Temple's inequality by Wick ordering in two dimensions

(a) A particle in two dimensions has H = −∇² + V with V = 2x⁴ + xy/10 + y² (ħ²/2m = 1). E₀ is its lowest energy. Enclose E₀ from the mean and variance of H in a Gaussian.
(b) As in (a), with V = 2x⁴ + x² + xy/10 + y².
(c) As in (a), with V = 2x⁴ + 4x² + xy/10 + y².

Bounds are rounded outwards (lower ones down, upper ones up), and energy variances are rounded up. Gaps and percentages come from the rounded numbers as printed.

(a) The ground state is unchanged by every reversal of coordinates that keeps V; let E₁ be the next such level. With V₀ = 36x²/25 + 81y²/100,
  V − V₀ = 2(x² − 23/50)² + (2/5)(x + y/8)² + 147y²/800 − 529/1250
V₀'s first such excited state is the one that grows as y² times its Gaussian, at 6/5 + 9/10 + 9/5 + 9/5 = 57/10, so E₁ ≥ 57/10 − 529/1250 > 26/5 = ρ. If E₁ ≥ ρ, then (H − E₀)(H − ρ) ≥ 0, so a state of mean energy η < ρ and variance σ² gives Temple's bounds η − σ²/(ρ − η) ≤ E₀ ≤ η.

If a Gaussian φ² gives x the variance α, the Wick powers :x²: = x² − α, :x³: = x³ − 3αx and :x⁴: = x⁴ − 6αx² + 3α² are orthogonal, with ⟨(:xⁿ:)²⟩ = n!αⁿ. Mixed powers are their products. In them, the constant term of Hφ/φ is η and the rest gives σ².

Take φ = e^(−x² − y²/2), with variances (1/4, 1/2). Then
  Hφ/φ = 2x⁴ − 4x² + xy/10 + 3
    = 2:x⁴: − :x²: + (1/10):xy: + 19/8
  σ² = 2²(3/32) + (1/8) + (1/10)²(1/8) ≤ 0.502
with 75% of that from :x⁴:. So η = 19/8 and E₀ ≥ 19/8 − 0.502/(26/5 − 19/8) = 49659/22600 > 2.197.

So 2.197 ≤ E₀ ≤ 2.375, a gap of 7.6% of the zero-point energy. Numerically (uncertified) E₀ ≈ 2.3357. On the same scale the lower bound misses it by 5.9%, and the upper by 1.7%.

(b) With V₀ = 9x²/4 + 81y²/100,
  V − V₀ = 2(x² − 7/16)² + (1/2)(x + y/10)² + 37y²/200 − 49/128
V₀'s first such excited state is the one that grows as y² times its Gaussian, at 3/2 + 9/10 + 9/5 + 9/5 = 6, so E₁ ≥ 6 − 49/128 > 28/5 = ρ.

Take φ = e^(−x² − y²/2), with variances (1/4, 1/2). Then
  Hφ/φ = 2x⁴ − 3x² + xy/10 + 3
    = 2:x⁴: + (1/10):xy: + 21/8
  σ² = 2²(3/32) + (1/10)²(1/8) ≤ 0.377
with 99.5% of that from :x⁴:. So η = 21/8 and E₀ ≥ 21/8 − 0.377/(28/5 − 21/8) = 59459/23800 > 2.498.

So 2.498 ≤ E₀ ≤ 2.625, a gap of 4.9% of the zero-point energy. Numerically (uncertified) E₀ ≈ 2.6073. On the same scale the lower bound misses it by 4.2%, and the upper by 0.68%.

(c) With V₀ = 121x²/25 + 81y²/100,
  V − V₀ = 2(x² − 22/75)² + (1/3)(x + 3y/20)² + 73y²/400 − 968/5625
V₀'s first such excited state is the one that grows as y² times its Gaussian, at 11/5 + 9/10 + 9/5 + 9/5 = 67/10, so E₁ ≥ 67/10 − 968/5625 > 13/2 = ρ.

Take φ = e^(−3x²/2 − y²/2), with variances (1/6, 1/2). Then
  Hφ/φ = 2x⁴ − 5x² + xy/10 + 4
    = 2:x⁴: − 3:x²: + (1/10):xy: + 10/3
  σ² = 2²(1/54) + 3²(1/18) + (1/10)²(1/12) ≤ 0.575
with 87% of that from :x²:. So η = 10/3 and E₀ ≥ 10/3 − 0.575/(13/2 − 10/3) = 3593/1140 > 3.151.

Take φ = e^(−5x²/4 − y²/2), with variances (1/5, 1/2). Then
  Hφ/φ = 2x⁴ − 9x²/4 + xy/10 + 7/2
    = 2:x⁴: + (3/20):x²: + (1/10):xy: + 329/100
  σ² = 2²(24/625) + (3/20)²(2/25) + (1/10)²(1/10) ≤ 0.157
with 98% of that from :x⁴:. So η = 329/100 and E₀ ≥ 329/100 − 0.157/(13/2 − 329/100) > 3.241.

So 3.241 ≤ E₀ ≤ 3.290, a gap of 1.5% of the zero-point energy. Numerically (uncertified) E₀ ≈ 3.2837. On the same scale the lower bounds 3.151 and 3.241 miss it by 4.0% and 1.3%, and the upper bounds 3.334 and 3.290 by 1.5% and 0.19%.